One electron in S₄O₄⁹⁵⁺, with neighbouring nuclei 0.8 bohr apart

Nuclei of charges 16, 16, 16, 16, 8, 8, 8 and 8 are fixed on one and then the other inscribed tetrahedron of a cube of edge 0.8 bohr. In atomic units and in the continuum, an electron has h = −∇²/2 − Σ Zₖ/rₖ. Bound its lowest level E.

Final and intermediate bounds are rounded outwards (lower ones down, upper ones up), with their coefficients rounded in the safe direction and distances between nuclei down. Gaps come from the printed bounds.

1. The united atom. With kinetic shares 1/6, 1/6, 1/6, 1/6, 1/12, 1/12, 1/12, 1/12, h is an average of atoms of charge 96, so E ≥ −96²/2 = −4608.

2. A ball around each nucleus. For any vector field F, −∇² ≥ div F − F². Take F outward, of size Z(1 − x²) with x = r/a, in disjoint balls of radius a, and zero outside. In a ball that leaves the potential −W, with W ≤ Z²(1 − x²)²/2 + 2Zx/a + Σ Zₖ/(dₖ − ax), summed over the other nuclei at distances dₖ. That sum is convex, so it lies below its chord. The resulting quartic is convex for x ≥ 0.6, and below that x² − x⁴/2 ≥ 0.82x². Outside the balls the attraction is harmonic, so it peaks on a surface, where it's below W. Hence E ≥ −max W.
Nuclei 1, 2, 3 and 4, a = 0.4: the chord runs from 24/0.8 + 48/1.131 + 8/1.385 ≤ 78.22 to 24/0.4 + 48/0.731 + 8/0.985 ≤ 133.8, so
W ≤ 206.22 + 135.6x − 256x² + 128x⁴ ≤ max(206.22 + 135.6²/(4·209.92), 213.82) ≤ 228.2.
Nuclei 5, 6, 7 and 8, a = 0.4: the chord runs from 48/0.8 + 24/1.131 + 16/1.385 ≤ 92.78 to 48/0.4 + 24/0.731 + 16/0.985 ≤ 169.1, so
W ≤ 124.78 + 116.4x − 64x² + 32x⁴ ≤ max(124.78 + 0.6·116.4 − 0.36·52.48, 209.18) ≤ 209.2.
So E ≥ −228.2.

3. A trial state. Put e^(−s) at nucleus 1, with s = 16r. Its kinetic energy is (1/2)·16², and its potential is 16·v(s), with v = 1/s − (1/s + 1)e^(−2s).
Charge 16 at the centre: v = 1.
Charge 24 at distance 0.8: s = 12.8 and v ≥ 0.078124.
Charge 48 at distance 0.8√2: s ≤ 18.102 and v ≥ 0.055242.
Charge 8 at distance 0.8√3: s ≤ 22.171 and v ≥ 0.045103.
So E ≤ (1/2)·16² − 16·(16 + 24·0.078124 + 48·0.055242 + 8·0.045103) ≤ −206.1.

Result: −228.2 ≤ E ≤ −206.1. Relative to the trial state's total binding, 206.1, the gaps are 2136% (united atom) and 10.7% (balls). The nuclei repel by 1536/0.8 + 1920/(0.8√2) + 512/(0.8√3) ≥ 3986.5, so the total is at least 3758.3, above the −128 of separated nuclei.

Second case. Nuclei of charges 16, 16, 16, 16, 8, 8, 8 and 8 are fixed on one and then the other inscribed tetrahedron of a cube of edge 1.65 bohr.

1. The united atom. As in the last case.

2. A ball around each nucleus.
Nuclei 1, 2, 3 and 4, a = 0.825: the chord runs from 24/1.65 + 48/2.333 + 8/2.857 ≤ 37.92 to 24/0.825 + 48/1.508 + 8/2.032 ≤ 64.86, so
W ≤ 165.92 + 65.73x − 256x² + 128x⁴ ≤ max(165.92 + 65.73²/(4·209.92), 103.65) ≤ 171.1.
Nuclei 5, 6, 7 and 8, a = 0.825: the chord runs from 48/1.65 + 24/2.333 + 16/2.857 ≤ 44.98 to 48/0.825 + 24/1.508 + 16/2.032 ≤ 81.98, so
W ≤ 76.98 + 56.40x − 64x² + 32x⁴ ≤ max(76.98 + 56.40²/(4·52.48), 101.38) ≤ 101.4.
So E ≥ −171.1.

3. A trial state. Put e^(−s) at nucleus 1, with s = 16r. Its kinetic energy is (1/2)·16², and its potential is 16·v(s), with v = 1/s − (1/s + 1)e^(−2s).
Charge 16 at the centre: v = 1.
Charge 24 at distance 1.65: s = 26.4 and v ≥ 0.037878.
Charge 48 at distance 1.65√2: s ≤ 37.336 and v ≥ 0.026783.
Charge 8 at distance 1.65√3: s ≤ 45.727 and v ≥ 0.021868.
So E ≤ (1/2)·16² − 16·(16 + 24·0.037878 + 48·0.026783 + 8·0.021868) ≤ −165.9.

Result: −171.1 ≤ E ≤ −165.9. Relative to the trial state's total binding, 165.9, the gaps are 2678% (united atom) and 3.1% (balls). The nuclei repel by 1536/1.65 + 1920/(1.65√2) + 512/(1.65√3) ≥ 1932.8, so the total is at least 1761.7, above the −128 of separated nuclei.

Third case. Nuclei of charges 16, 16, 16, 16, 8, 8, 8 and 8 are fixed on one and then the other inscribed tetrahedron of a cube of edge 3 bohr.

1. The united atom. As in the last case.

2. A ball around each nucleus.
Nuclei 1, 2, 3 and 4, a = 1.5: the chord runs from 24/3 + 48/4.242 + 8/5.196 ≤ 20.86 to 24/1.5 + 48/2.742 + 8/3.696 ≤ 35.67, so
W ≤ 148.86 + 36.15x − 256x² + 128x⁴ ≤ max(148.86 + 36.15²/(4·209.92), 57.01) ≤ 150.5.
Nuclei 5, 6, 7 and 8, a = 1.5: the chord runs from 48/3 + 24/4.242 + 16/5.196 ≤ 24.74 to 48/1.5 + 24/2.742 + 16/3.696 ≤ 45.09, so
W ≤ 56.74 + 31.02x − 64x² + 32x⁴ ≤ max(56.74 + 31.02²/(4·52.48), 55.76) ≤ 61.4.
So E ≥ −150.5.

3. A trial state. Put e^(−s) at nucleus 1, with s = 16r. Its kinetic energy is (1/2)·16², and its potential is 16·v(s), with v = 1/s − (1/s + 1)e^(−2s).
Charge 16 at the centre: v = 1.
Charge 24 at distance 3: s = 48 and v ≥ 0.020833.
Charge 48 at distance 3√2: s ≤ 67.883 and v ≥ 0.014731.
Charge 8 at distance 3√3: s ≤ 83.139 and v ≥ 0.012028.
So E ≤ (1/2)·16² − 16·(16 + 24·0.020833 + 48·0.014731 + 8·0.012028) ≤ −148.8.

Result: −150.5 ≤ E ≤ −148.8. Relative to the trial state's total binding, 148.8, the gaps are 2997% (united atom) and 1.1% (balls). The nuclei repel by 1536/3 + 1920/(3√2) + 512/(3√3) ≥ 1063.0, so the total is at least 912.5, above the −128 of separated nuclei.